Lower bounds from smaller clusters, for charges (+6, −1, −2, −3) of masses (1, 1, 1, 1) in a plane

Four point charges move in a continuous plane, with H = Σ pᵢ²/2mᵢ + Σᵢ<ⱼ qᵢqⱼ/rᵢⱼ and ħ = 1. Particles 1 to 4 have charges +6, −1, −2, −3 and masses 1, 1, 1, 1. E is the bottom of the spectrum, at zero total momentum. Labels such as 12 name groups of particles. Bound E by splitting H.

Bounds are rounded outwards (lower ones down, upper ones up). Gaps, and percentages of them, come from the printed numbers.

If H is split into pieces, E is at least the sum of their ground energies. An attraction −g/r with kinetic energy νk²/2, where the momentum k is conjugate to the separation, has the ground energy −2g²/ν. An isolated pair has ν = 1/mᵢ + 1/mⱼ:
attracting pairs | g | ν | energy alone
12 | 6 | 2 | −36
13 | 12 | 2 | −144
14 | 18 | 2 | −324

Drop the repulsions (23, 24, 34) and divide each particle's kinetic energy equally among its attractions. Rounded down, the pairs get ν₁₂ = ν₁₃ = ν₁₄ = 4/3, so E ≥ −2[36/(4/3) + 144/(4/3) + 324/(4/3)] = −756.0. Better, particle 1 gives 0.2 to 13 and 0.8 to 14. Then ν₁₂ = 1; ν₁₃ = 1.2; ν₁₄ = 1.8, and E ≥ −2[36/1 + 144/1.2 + 324/1.8] = −672.0.

At zero total momentum p₁ can be eliminated, and any combination Σcₙpₙ with cⱼ − cᵢ = 1 (and c₁ = 0) is conjugate to the separation of i and j. A semidefinite program picks
k₁₂ = p₂ + 0.11p₃ + 0.07p₄, ν₁₂ = 1.492
k₁₃ = 0.32p₂ + p₃ + 0.19p₄, ν₁₃ = 1.745
k₁₄ = 0.41p₂ + 0.34p₃ + p₄, ν₁₄ = 1.921
To three decimals, Σνk² is 1.994p₂² + 1.985p₃² + 1.991p₄² + 1.981p₂·p₃ + 1.996p₂·p₄ + 1.992p₃·p₄, and twice the kinetic energy is 2p₂² + 2p₃² + 2p₄² + 2p₂·p₃ + 2p₂·p₄ + 2p₃·p₄. Unrounded, the latter minus the former is positive semidefinite. So E ≥ −2[36/1.492 + 144/1.745 + 324/1.921] ≥ −550.7.

A triple can also keep part of a repulsion. Each takes a positive part of the kinetic form, which fixes its three ν (rounded here, with their shares of the isolated values; the rest of each is spent in triples that lack that pair). Its energy is at least inf (hφ)/φ for its Hamiltonian h and any φ > 0 (Barta). Here log φ is a polynomial of 255 terms in compactified distances, and Bernstein expansions verify the infimum. With optimized shares:
123: potential −2.64/r₁₂ − 1.44/r₁₃ + 2/r₂₃, with ν₁₂ = 0.9129 (46%), ν₁₃ = 0.2772 (14%), ν₂₃ = 0.5995 (30%). Its pair 12 alone would have −15.27, and the triple is above −17.57.
124: potential −3.36/r₁₂ − 2.7/r₁₄ + 3/r₂₄, with ν₁₂ = 0.7414 (37%), ν₁₄ = 0.3030 (15%), ν₂₄ = 0.5104 (26%). Its pair 14 alone would have −48.12, and the triple is above −49.79.
134: potential −10.56/r₁₃ − 15.3/r₁₄ + 6/r₃₄, with ν₁₃ = 1.708 (85%), ν₁₄ = 1.696 (85%), ν₃₄ = 1.576 (79%). Its pair 14 alone would have −276.0, and the triple is above −325.18.
So E ≥ −17.57 − 49.79 − 325.18 ≥ −392.6.

From above, 200 correlated Gaussians give E ≤ −388.0, in ball arithmetic. Relative to that energy:
pieces | E ≥ | gap | seconds
pairs, equal shares | −756.0 | 95% | –
pairs, tuned shares | −672.0 | 73% | –
pairs, mixed momenta | −550.7 | 42% | 0.05
triples | −392.6 | 1.2% | 120
Thus −392.6 ≤ E ≤ −388.0, from the row for triples. Triples close 97% of the gap that pairs leave.

The rest is uncertified. The triples' own trial energies add up to −390.1, so up to about 54% of their gap comes from bounding them, and the rest from the splitting. With the repulsions dropped, the best triples would give about −540. In the Gaussian state the repulsion is 7.96 (23), 13.1 (24) and 83.4 (34), or 64% of the pairs' gap of 162.7. Each triple's mean in that state exceeds its bound. The last column is the loss, relative to |E|, of the best splitting without that triple and its copies.
triple | mean | excess, over all copies | loss without it
123 | −16.41 | 1.16 | 3.0%
124 | −48.42 | 1.37 | 6.4%
134 | −323.17 | 2.01 | 28%

The relaxations' optimal ⟨1/r⟩, beside the Gaussian state's:
pairs | coupling | pairs' optimum | triples' optimum | Gaussians
12 | −6 | 16.1 | 6.1 | 4.69
13 | −12 | 27.5 | 19 | 18.9
14 | −18 | 37.5 | 35 | 34.7
23 | +2 | dropped | 4.2 | 3.98
24 | +3 | dropped | 5.0 | 4.37
34 | +6 | dropped | 14 | 13.9